Extended Bose–Hubbard model on the four-dimensional hypercubic lattice at fixed chemical potential: moment bootstrap

Each site of the infinite four-dimensional hypercubic lattice holds any number of bosons, n = b†b. A site has 8 neighbours.
H = −Σ_⟨ij⟩ (b_i†b_j + h.c.) + Σ_⟨ij⟩ n_i n_j + 10 Σ n_i(n_i − 1) − 14 Σ n_i.
Bound e, the lowest energy per site over all particle numbers.

Bounds and proved ranges are rounded outwards (lower ends down, upper ends up). Gaps come from the rounded bounds.

For a first lower bound, dropping (b_i − b_j)†(b_i − b_j) ≥ 0 and n_i n_j ≥ 0 from every bond leaves 10n(n − 1) − 22n on each site. For n = 0, 1, 2, … this convex function starts 0, −22, −24, −6, 32, so e ≥ −24.

Trial states give the upper bounds −12.25 from a mean-field product with ⟨n⟩ = 1.02 and |⟨b⟩| = 0.86; −12.31 from a product of clusters of 4 sites.

The bootstrap works with the moments of a large periodic lattice's ground state, which stays a ground state when averaged over the space group, complex conjugation and the global phase. Let 1 be a neighbour of site 0, and average over the choices. Then
e = −14⟨n⟩ + 10⟨b†²b²⟩ − 8⟨b₀†b₁⟩ + 4⟨n₀n₁⟩.
Minimizing this under constraints that the ground state obeys gives a lower bound. For any operators O, the matrix ⟨O†O′⟩ is positive (positivity), and ⟨[H, O]⟩ = 0 (stationarity). As no O can lower the energy, the matrix G(O, O′) = ½⟨O†[H, O′] + O′†[H, O]⟩ is positive too (stability). For example,
G(b, b) = 14⟨n⟩ − 20⟨b†²b²⟩ + 8⟨b₀†b₁⟩ − 8⟨n₀n₁⟩
G(b†, b†) = −14 + 34⟨n⟩ + 20⟨b†²b²⟩ − 8⟨b₀†b₁⟩ + 8⟨n₀n₁⟩
G(n, n) = 8⟨b₀†b₁⟩
G(b², b²) = 8⟨b†²b²⟩ − 40⟨b†³b³⟩ + 16⟨b₀†²b₀b₁⟩ − 16⟨b₀†²b₁†b₀²b₁⟩
G(b†b², b†b²) = −6⟨b†²b²⟩ − 46⟨b†³b³⟩ − 20⟨b†⁴b⁴⟩ + 16⟨b₀†²b₀b₁⟩ − 8⟨b₀†²b₁†b₀²b₁⟩ + 8⟨b₀†³b₀²b₁⟩ − 8⟨b₀†³b₁†b₀³b₁⟩
G(b†², b†²) = −16 + 240⟨n⟩ + 232⟨b†²b²⟩ + 40⟨b†³b³⟩ − 32⟨b₀†b₁⟩ + 64⟨n₀n₁⟩ − 16⟨b₀†²b₀b₁⟩ + 16⟨b₀†²b₁†b₀²b₁⟩
G(b, b†b²) = −6⟨b†²b²⟩ − 20⟨b†³b³⟩ + 8⟨b₀†²b₀b₁⟩ − 8⟨b₀†²b₁†b₀²b₁⟩

The first rung is positivity for the operators 1, b₀², b₀³, and b, b† and n on site 0 and its 8 neighbours. Later rungs add stationarity and stability, which grow with the moments in use, and these groups of operators with their adjoints (not counting any that the first rung has):
hops (16 operators): b_i†b_j, n_j on bonds at site 0
cubics (82 operators): b_i, n_i b_i, n_i b_j, b_i†b_j² on the hops' bonds
pairs (33 operators): b_i², b_i b_j there
quartics (49 operators): b_i†²b_i², b_i†²b_i b_j, n_i n_j there
integers: ⟨O†(n₀ − m)(n₀ − m − 1)O′⟩ is positive, for m = 0…3 and O of degree 2 or less
Each dual certificate is checked in interval arithmetic. Its residual is controlled by a priori bounds ⟨b†ᵏbᵏ⟩ ≤ 2.1, 2.4, 1.8, 1.4, … for k = 1, 2, …, which follow from G(bᵏ, bᵏ) ≥ 0.

Each row keeps the earlier constraints. Where there was a choice, the first column shows the gap that each candidate would leave, and the best was taken. Gaps to −12.31 are relative to the size of the best trial state's hopping energy, which is 5.90.
gap if added | added | moments | largest matrix | e ≥ | gap | seconds (other candidates excluded)
– | first rung | 9 | 10 | −18.29 | 101% | 0.03
– | stationarity and stability | 23 | 10 | −18.29 | 101% | 0.02
hops 24%, cubics 33%, pairs 101%, quartics 97%, integers 96% | hops | 77 | 26 | −13.72 | 24% | 0.1
cubics 16%, pairs 19%, quartics 14%, integers 24% | quartics | 175 | 75 | −13.13 | 14% | 0.3
cubics 12%, pairs 14%, integers 13% | cubics | 511 | 75 | −12.99 | 12% | 2
pairs 11%, integers 11% | integers | 511 | 75 | −12.98 | 11% | 3
– | pairs | 511 | 75 | −12.98 | 11% | 3
The last rung has 24 stationarity equations. Its gap is 19% without stability, 17% without hops, 13% without quartics, 13% without cubics and still 11% without any one of integers, pairs or stationarity.

Some optimal moments of the first and last rungs follow. They are uncertified, and quantities at an optimum use their unrounded values. Extremizing a moment on the last rung, with the energy held below the best trial state's, proves a range for it. A dash marks a first-rung moment that isn't in e.
moment | first rung | last rung | proved range
⟨n⟩ | 1.14 | 1.03 | 0.90 to 1.13
⟨b†²b²⟩ | 0.16 | 0.36 | 0.17 to 0.51
⟨b₀†b₁⟩ | 1.14 | 0.78 | 0.51 to 0.88
⟨n₀n₁⟩ | 1.31 | 1.01 | 0.74 to 1.22
⟨b†³b³⟩ | – | 0.047 | 0.005 to 0.073
At the last optimum, G(b, b†b²)² ≤ G(b, b) G(b†b², b†b²) reads 1.44² ≤ 5.30 × 1.99. The bounds leave open whether the density is exactly 1. In all, −12.98 ≤ e ≤ −12.31. Fitted to the last rung's moments, the operator A ≈ b₀ + 1.34n₀b₀ − 0.17 Σ_j b_j + 0.023n₀ Σ_j b_j − 0.13 Σ_j n_j b_j has ⟨A†A⟩ = 0.0056 before rounding, against 1.0 for its first term alone, so its square is a nearly tight constraint.

With stationarity, stability, hops, quartics and cubics added, at other chemical potentials:
coefficient of Σ n | e ≥ | trial state's e | ⟨n⟩
−4 | −4.52 | −3.98 | 0.51 to 0.79
−9 | −8.31 | −7.66 | 0.70 to 0.98
−19 | −18.57 | −17.84 | 1.06 to 1.33
−24 | −25.07 | −24.26 | 1.24 to 1.52